Barta bounds for the 2sσ level of MgH¹²⁺ at R = 1.2

An electron in ℝ³ has H = −½Δ − 12/r_A − 1/r_B in atomic units, with A and B fixed 1.2 apart. With ξ = (r_A+r_B)/1.2 and η = (r_B−r_A)/1.2, 2sσ is f(ξ)g(η), where f has one node and g has no node. We enclose its energy E without any integral.

Bounds are rounded outwards (lower ones down, upper ones up). Gaps come from the printed bounds.

For E = −(25/18)p², 2r_Ar_B(H−E) acts on fg as the sum of
X = −(ξ²−1)∂² − 2ξ∂ + p²(ξ²−1) − 15.6ξ and Y = −(1−η²)∂² + 2η∂ + p²(1−η²) − 13.2η.
X's second eigenvalue α and Y's lowest β grow with p and cancel at 2sσ, so α + β ≥ 0 at some p proves E ≥ −(25/18)p². Barta's inequality, applied between the nodes, keeps them within the ranges of Xf/f and Yg/g for trial functions with the right numbers of nodes. These ratios have poles unless Xf and Yg vanish at the nodes.

From below, take p = 3.67, t = (ξ−1)/(ξ+1) in [0,1), and f = (ξ+1)^(1.126) e^(−3.67ξ)h(t). Then Xf/f has the term (7.34×2.126 − 15.6)ξ ≥ 0.00484, and the rest is −9.3908 − 1.2679t − [t(1−t)²h″ + (1 − 14.428t − 1.252t²)h′]/h. Put h = (t−0.0689)exp(∫v dt) with v ≈ 0.0003, which makes Xf vanish at 0.0689. That makes the rest
5.1227 − 0.0109t − 0.0002t² − (7×10⁻⁸)t³,
which runs from 5.1227 at t = 0 to 5.1116 at 1. Adding the ξ term's 0.00484, α ≥ 5.116.
Put g = exp(∫v dη) with v = 4.229 − 0.185η. Then Yg/g = 13.4689 − 13.2η − 13.4689η² − (1−η²)(17.6994 − 1.5647η + 0.0342η²) + 2η(4.229 − 0.185η)
= −4.2305 − 3.1773η + 3.8263η² − 1.5647η³ + 0.0342η⁴,
whose turning and end values are 4.3720 at η = −1, −5.1108 at 0.78, −5.1089 at 0.91 and −5.1120 at 1. So β ≥ −5.112, α + β ≥ 0.004, and E ≥ −(25/18)(3.67)² ≥ −18.707. Here and below, coefficients are shown rounded, but each step and value uses the exact ones.

From above, take p = 3.55, and f = (ξ+1)^(1.19) e^(−3.55ξ)h(t). Then Xf/f has the term (7.1×2.19 − 15.6)ξ ≤ −0.051, and the rest is −9.639 − 1.416t − [t(1−t)²h″ + (1 − 13.82t − 1.38t²)h′]/h. Put h = (t−0.072)exp(∫v dt) with v ≈ 0.018, which makes Xf vanish at 0.072. That makes the rest
4.232 + 0.276t − 0.010t² − 0.0003t³,
which runs from 4.232 at t = 0 to 4.498 at 1. Adding the ξ term's −0.051, α ≤ 4.45.
Put g = exp(∫v dη) with v = 6.48 − 2.52η. Then Yg/g = 12.603 − 13.2η − 12.603η² − (1−η²)(39.470 − 32.659η + 6.350η²) + 2η(6.48 − 2.52η)
= −26.868 + 32.419η + 15.478η² − 32.659η³ + 6.350η⁴,
whose turning and end values are −4.800 at η = −1, −35.137 at −0.42, −4.794 at 0.89 and −5.280 at 1. So β ≤ −4.79, α + β ≤ −0.34, and E ≤ −(25/18)(3.55)² ≤ −17.5.

At p = 3.67, α's floor 5.116 becomes −15.58 with the node 0.0689 at 0.0589 and 2.19 with the node 0.0689 at 0.0789. At p = 3.67, β's floor −5.112 becomes −13.57 without the coefficient 4.229 and −5.69 without the coefficient −0.185. Without (ξ+1)^(1.126), Xf/f would fall like −8.26ξ and give no bound.

Tuning p, the nodes and the polynomials in the two exponents, of the listed degrees in t and η, gives these bounds on E. It starts from a fit to the finite-difference results below. The slack is how far the floors lie under α and β at the true p.
degrees | lower | upper | gap/(−E) | slack under α, β | time
1, 0 | −31.8 | −4.1 | 148% | 8×10⁻⁵, 8 | 80 ms
1, 1 | −18.8 | −12.7 | 33% | 8×10⁻⁵, 0.04 | 60 ms
2, 2 | −18.69 | −18.15 | 2.9% | <10⁻⁶, 0.005 | 0.1 s
2, 3 | −18.684 | −18.621 | 0.34% | <10⁻⁶, 0.0007 | 80 ms
3, 4 | −18.6832 | −18.6752 | 0.043% | <10⁻⁶, 0.0001 | 0.1 s
4, 6 | −18.68295 | −18.68259 | 0.0019% | <10⁻⁶, 2×10⁻⁵ | 0.1 s
5, 8 | −18.68305 | −18.68290 | 0.00080% | <10⁻⁶, 0.0002 | 0.1 s

Finite differences, uncertified, give E ≈ −18.6829 and α = −β ≈ 5.110, with f vanishing at t ≈ 0.069. At degree 2, the best Yg/g touches its floor at 0.77 (weight 0.53) and 1.00 (weight 0.47), the weights being the Lagrange multipliers of the search for the highest floor. As a distribution these have ⟨η⟩ = 0.88 and ⟨η²⟩ = 0.78, against the true 0.88 and 0.79.